Density-matrix bounds for BCl₂⁻ as Cl1–B–Cl2 bends, (6e, 6o)

The model geometry is C2v, with these bond lengths in Å: each B–Cl 1.92. Angle: Cl1–B–Cl2 102°. From there the angle Cl1–B–Cl2 is set to θ = 75°, 90°, 105°, 120°, 135°, 150°, 165° and 180°. At each point H is the Coulomb Hamiltonian of 6 electrons in the 6 natural orbitals of a ¹A₁ CASSCF/def2-SVP solution, with 17 inner orbitals (7 a₁, 2 a₂, 2 b₁, 6 b₂) kept full. This finite model is defined by its integrals in double precision, and its lower bounds say nothing about the continuum.

Orbitals at 105° (C2v labels; main atomic weights):
1 (b₂): σ(B–Cl); Cl 3p 78%, B 2p 21%
2 (a₁): σ(B–Cl); Cl 3p 71%, B 2s 14%
3 (a₁): on B; B 2s 60%, B 2p 35%
4 (b₁): B 2pπ
5 (a₁): σ*(B–Cl); B 2p 39%, Cl 3p 25%, non-valence 11%
6 (b₂): σ*(B–Cl); B 2p 60%, Cl 3p 19%, non-valence 15%

E(θ) is H's lowest singlet eigenvalue, in millihartree (mEh) from −943.385 hartree. The correlation energy will mean its depth below the restricted Hartree–Fock solution of H that is reached from Φ, the closed-shell determinant of these orbitals with most weight in that state. How do the lower bounds hold up along this path, and do MP2 or coupled cluster fall below them?

Energy bounds are rounded outwards (lower ones down, upper ones up), and MP2, CCSD and CCSD(T) energies towards E. The bounds' gaps, and the percentages that follow, come from the printed numbers.

⟨H⟩ is linear in the one- and two-electron density matrices (the moments), so its minimum under conditions that every state obeys is a lower bound, here certified in interval arithmetic. The minimizing moments are called the optimum. With annihilators a, occupations n = a†a and their total N, ⟨B†B⟩ ≥ 0 for any linear combination B of monomials aa (D), a†a† (Q) or a†a (G). For aaa (T1) or a†aa (T2), the three-electron terms cancel in ⟨B†B + BB†⟩ ≥ 0. The moments are spin-invariant, and obey the sum rules ⟨X(N − 6)⟩ = ⟨XS_z⟩ = 0 for X = 1 or a†a.

Full CI gives the trial state Ψ (¹A₁), which is numerically exact, so the gaps below are the lower bounds' own slack.
θ | natural occupations | weight of Φ | correlation energy | E ≤
75° | 1.98 1.98 1.92 0.08 0.02 0.02 | 0.94 | 44.6 | 34.046
90° | 1.98 1.98 1.91 0.08 0.02 0.02 | 0.94 | 43.7 | −32.552
105° | 1.98 1.98 1.90 0.09 0.02 0.02 | 0.94 | 44.0 | −44.332
120° | 1.98 1.98 1.89 0.11 0.02 0.02 | 0.93 | 45.4 | −33.143
135° | 1.98 1.98 1.86 0.14 0.02 0.02 | 0.91 | 48.0 | −8.336
150° | 1.98 1.98 1.78 0.22 0.02 0.02 | 0.87 | 52.6 | 26.246
165° | 1.99 1.99 1.56 0.38 0.07 0.02 | 0.77 | 64.6 | 63.828
180° | 2.00 1.99 1.31 0.34 0.34 0.01 | 0.65 | 82.3 | 72.844

Lower bounds, with each gap as a share of the correlation energy:
θ | DQ | DQG | DQG+T1 | DQG+T1+T2
75° | −14.9 (110%) | 30.39 (8.2%) | 33.309 (1.7%) | 34.009 (0.083%)
90° | −79.8 (108%) | −35.70 (7.2%) | −33.129 (1.3%) | −32.583 (0.071%)
105° | −92.1 (109%) | −47.30 (6.7%) | −44.881 (1.2%) | −44.361 (0.066%)
120° | −82.1 (108%) | −36.20 (6.7%) | −33.771 (1.4%) | −33.176 (0.073%)
135° | −58.8 (105%) | −11.73 (7.1%) | −9.143 (1.7%) | −8.380 (0.092%)
150° | −25.9 (99.1%) | 22.12 (7.8%) | 25.141 (2.1%) | 26.172 (0.14%)
165° | 10.3 (83%) | 58.09 (8.9%) | 61.974 (2.9%) | 63.695 (0.21%)
180° | 7.1 (80%) | 67.74 (6.2%) | 70.18 (3.2%) | 72.671 (0.21%)
mean seconds | 0.03 | 0.05 | 0.09 | 0.3

Next is the DQG optimum, uncertified. An eigenvalue is the least value of a condition's mean square over B with coefficients of norm 1 (– if above −10⁻⁵).
θ | DQG gap | largest difference from Ψ's occupations | T1 eigenvalue | T2 eigenvalue | gap closed by T1
75° | 3.656 | 0.011 | −0.0080 | −0.010 | 80%
90° | 3.148 | 0.0098 | −0.0068 | −0.0092 | 82%
105° | 2.968 | 0.0085 | −0.0060 | −0.0089 | 82%
120° | 3.057 | 0.0081 | −0.0053 | −0.0087 | 79%
135° | 3.394 | 0.0092 | −0.0053 | −0.0093 | 76%
150° | 4.126 | 0.014 | −0.0054 | −0.010 | 73%
165° | 5.738 | 0.030 | −0.0089 | −0.012 | 68%
180° | 5.104 | 0.037 | −0.0059 | −0.010 | 48%

At 105°, Ψ has the leading weights |222000⟩ 0.936, |220200⟩ 0.045, |112011⟩ 0.0070 (digits are occupations of that point's natural orbitals, in order). The DQG optimum violates T2, for example on orbitals 4 [B 2pπ] and 5, 6 [σ*(B–Cl)]. Take B₁ = a†₄↓a₆↑a₅↑ and B₂ = a†₆↓a₅↑a₄↑ (braces are anticommutators).
rounded mean of | Ψ | DQG
{B₁†, B₁} = (1−n₄↓)n₅↑n₆↑ + n₄↓(1−n₅↑)(1−n₆↑) = n₄↓ − n₄↓n₅↑ − n₄↓n₆↑ + n₅↑n₆↑ | 0.0458 | 0.0462
{B₂†, B₂} = n₄↑n₅↑(1−n₆↓) + (1−n₄↑)(1−n₅↑)n₆↓ | 0.0047 | −0.0010
{B₁†, B₂} = [n₅↑ + (1−n₅↑)]a†₆↑a†₆↓a₄↓a₄↑ = a†₆↑a†₆↓a₄↓a₄↑ | 0.0073 | 0.0108
The last column's −0.0010 for B₂ is already impossible, and the cross term makes it worse. For B = B₁ − 3B₂, ⟨B†B + BB†⟩ = 0.0462 − 9×0.0010 − 6×0.0108 = −0.0276, against 0.0443 in Ψ. Alone, this 2×2 block gives E ≥ −47.24, closing 2.0% of the gap.

That optimum also violates T1, for example on orbitals 3 [on B], 4 [B 2pπ] and 6 [σ*(B–Cl)]. Take B₁ = a₆↑a₄↓a₄↑ and B₂ = a₆↑a₃↓a₃↑.
rounded mean of | Ψ | DQG
{B₁†, B₁} = n₄↑n₄↓n₆↑ + (1−n₄↑)(1−n₄↓)(1−n₆↑) = 1 − n₄↑ − n₄↓ − n₆↑ + n₄↑n₄↓ + n₄↑n₆↑ + n₄↓n₆↑ | 0.9461 | 0.9521
{B₂†, B₂} = n₃↑n₃↓n₆↑ + (1−n₃↑)(1−n₃↓)(1−n₆↑) | 0.0525 | 0.0446
{B₁†, B₂} = [n₆↑ + (1−n₆↑)]a†₄↑a†₄↓a₃↓a₃↑ = a†₄↑a†₄↓a₃↓a₃↑ | −0.2093 | −0.2132
In the last column the cross term's size exceeds the Cauchy–Schwarz limit √(0.9521×0.0446) = 0.2061. For B = B₁ + 4B₂, ⟨B†B + BB†⟩ = 0.9521 + 16×0.0446 − 8×0.2132 = −0.0399, against 0.1117 in Ψ. Alone, this 2×2 block gives E ≥ −47.27, closing 1.0% of the gap.

At 165°, where the DQG gap is largest in mEh, Ψ has the leading weights |222000⟩ 0.770, |220200⟩ 0.186, |220020⟩ 0.030. The DQG optimum violates T1, for example on orbitals 1 [σ(B–Cl)], 3 [σ*(B–Cl)], 4 [B 2pπ] and 5 [on B]. Take B₁ = a₅↑a₄↓a₄↑, B₂ = a₅↑a₃↓a₃↑ and B₃ = a₅↑a₃↓a₁↑.
rounded mean of | Ψ | DQG
{B₁†, B₁} = n₄↑n₄↓n₅↑ + (1−n₄↑)(1−n₄↓)(1−n₅↑) = 1 − n₄↑ − n₄↓ − n₅↑ + n₄↑n₄↓ + n₄↑n₅↑ + n₄↓n₅↑ | 0.7778 | 0.7681
{B₂†, B₂} = n₃↑n₃↓n₅↑ + (1−n₃↑)(1−n₃↓)(1−n₅↑) | 0.1924 | 0.1972
{B₃†, B₃} = n₁↑n₃↓n₅↑ + (1−n₁↑)(1−n₃↓)(1−n₅↑) | 0.0013 | 0.0006
{B₁†, B₂} = [n₅↑ + (1−n₅↑)]a†₄↑a†₄↓a₃↓a₃↑ = a†₄↑a†₄↓a₃↓a₃↑ | −0.3818 | −0.3873
{B₁†, B₃} = [n₅↑ + (1−n₅↑)]a†₄↑a†₄↓a₃↓a₁↑ = a†₄↑a†₄↓a₃↓a₁↑ | −0.0030 | −0.0041
{B₂†, B₃} = [n₃↓n₅↑ − (1−n₃↓)(1−n₅↑)]a†₃↑a₁↑ = −(1 − n₃↓ − n₅↑)a†₃↑a₁↑ | 0.0013 | −0.0035
For B = B₁ + 2B₂ + 2B₃, the last column gives ⟨B†B + BB†⟩ = 0.7681 + 4×0.1972 + 4×0.0006 − 4×0.3873 − 4×0.0041 − 8×0.0035 = −0.0343, against 0.0238 in Ψ. Alone, this 3×3 block gives E ≥ 58.20, closing 1.9% of the gap.

That optimum also violates T2, for example on orbitals 3 [σ*(B–Cl)], 4 [B 2pπ] and 5 [on B]. Take B₁ = a†₄↓a₅↑a₄↑ and B₂ = a†₄↓a₄↑a₃↑.
rounded mean of | Ψ | DQG
{B₁†, B₁} = n₄↑(1−n₄↓)n₅↑ + (1−n₄↑)n₄↓(1−n₅↑) = n₄↓ − n₄↑n₄↓ + n₄↑n₅↑ − n₄↓n₅↑ | 0.0000 | 0.0026
{B₂†, B₂} = n₃↑n₄↑(1−n₄↓) + (1−n₃↑)(1−n₄↑)n₄↓ | 0.0000 | 0.0002
{B₁†, B₂} = −[n₄↑(1−n₄↓) − (1−n₄↑)n₄↓]a†₅↑a₃↑ = −(n₄↑ − n₄↓)a†₅↑a₃↑ | 0.0000 | 0.0035
In the last column the cross term's size exceeds the Cauchy–Schwarz limit √(0.0026×0.0002) = 0.0007. For B = B₁ − B₂, ⟨B†B + BB†⟩ = 0.0026 + 0.0002 − 2×0.0035 = −0.0042, against 0.0000 in Ψ. Alone, this 2×2 block gives E ≥ 58.14, closing 0.9% of the gap.

At 180°, Ψ has the leading weights |222000⟩ 0.654, |220020⟩ 0.170, |220200⟩ 0.170. The DQG optimum violates T2, for example on orbitals 1 [σ(B–Cl)], 3 [σ*(B–Cl)] and 5 [B 2pπ]. Take B₁ = a†₅↓a₃↑a₁↑, B₂ = a†₃↓a₅↑a₁↑ and B₃ = a†₁↓a₅↑a₁↑.
rounded mean of | Ψ | DQG
{B₁†, B₁} = n₁↑n₃↑(1−n₅↓) + (1−n₁↑)(1−n₃↑)n₅↓ = n₅↓ + n₁↑n₃↑ − n₁↑n₅↓ − n₃↑n₅↓ | 0.6559 | 0.6380
{B₂†, B₂} = n₁↑(1−n₃↓)n₅↑ + (1−n₁↑)n₃↓(1−n₅↑) | 0.1705 | 0.1762
{B₃†, B₃} = n₁↑(1−n₁↓)n₅↑ + (1−n₁↑)n₁↓(1−n₅↑) | 0.0009 | 0.0018
{B₁†, B₂} = −[n₁↑ + (1−n₁↑)]a†₃↑a†₃↓a₅↓a₅↑ = −a†₃↑a†₃↓a₅↓a₅↑ | 0.3338 | 0.3301
{B₁†, B₃} = [n₁↑ + (1−n₁↑)]a†₁↓a†₃↑a₅↓a₅↑ = a†₁↓a†₃↑a₅↓a₅↑ | 0.0007 | 0.0068
{B₂†, B₃} = −[n₁↑n₅↑ − (1−n₁↑)(1−n₅↑)]a†₁↓a₃↓ = (1 − n₁↑ − n₅↑)a†₁↓a₃↓ | 0.0003 | −0.0045
For B = B₁ − 2B₂ − 3B₃, the last column gives ⟨B†B + BB†⟩ = 0.6380 + 4×0.1762 + 9×0.0018 − 4×0.3301 − 6×0.0068 − 12×0.0045 = −0.0562, against 0.0102 in Ψ. Alone, this 3×3 block, the better of two tried, gives E ≥ 67.99, closing 4.9% of the gap.

MP2, CCSD (iterated from the CISD amplitudes) and CCSD(T) are floating-point values for the same H, on the restricted Hartree–Fock solution that Φ relaxes to.
θ | HOMO–LUMO gap (hartree) | MP2 | CCSD | CCSD(T)
75° | 0.51 | 52.1 | 34.28 | 34.108
90° | 0.50 | −14.6 | −32.366 | −32.511
105° | 0.48 | −25.7 | −44.161 | −44.300
120° | 0.45 | −13.2 | −32.957 | −33.114
135° | 0.42 | 13.8 | −8.09 | −8.299
150° | 0.37 | 52.5 | 26.72 | 26.332
165° | 0.32 | 102.2 | 65.21 | 64.33
180° | 0.29 | 128.5 | 75.7 | 73.42
All the values shown lie above the upper bounds, and so above E.

One point's lower bound and another's upper bound enclose E(180°) − E(105°), which the trial energies put at 117.176.
conditions | at least | at most | width over that
DQG | 67.74 − (−44.332) = 112.072 | 72.844 − (−47.30) = 120.144 | 6.9%
DQG+T1 | 70.18 − (−44.332) = 114.512 | 72.844 − (−44.881) = 117.725 | 2.7%
DQG+T1+T2 | 72.671 − (−44.332) = 117.003 | 72.844 − (−44.361) = 117.205 | 0.17%
DQG proves that 105° is the lowest of these points in this orbital space, whereas DQ cannot rule out 90°, 120° or 135°.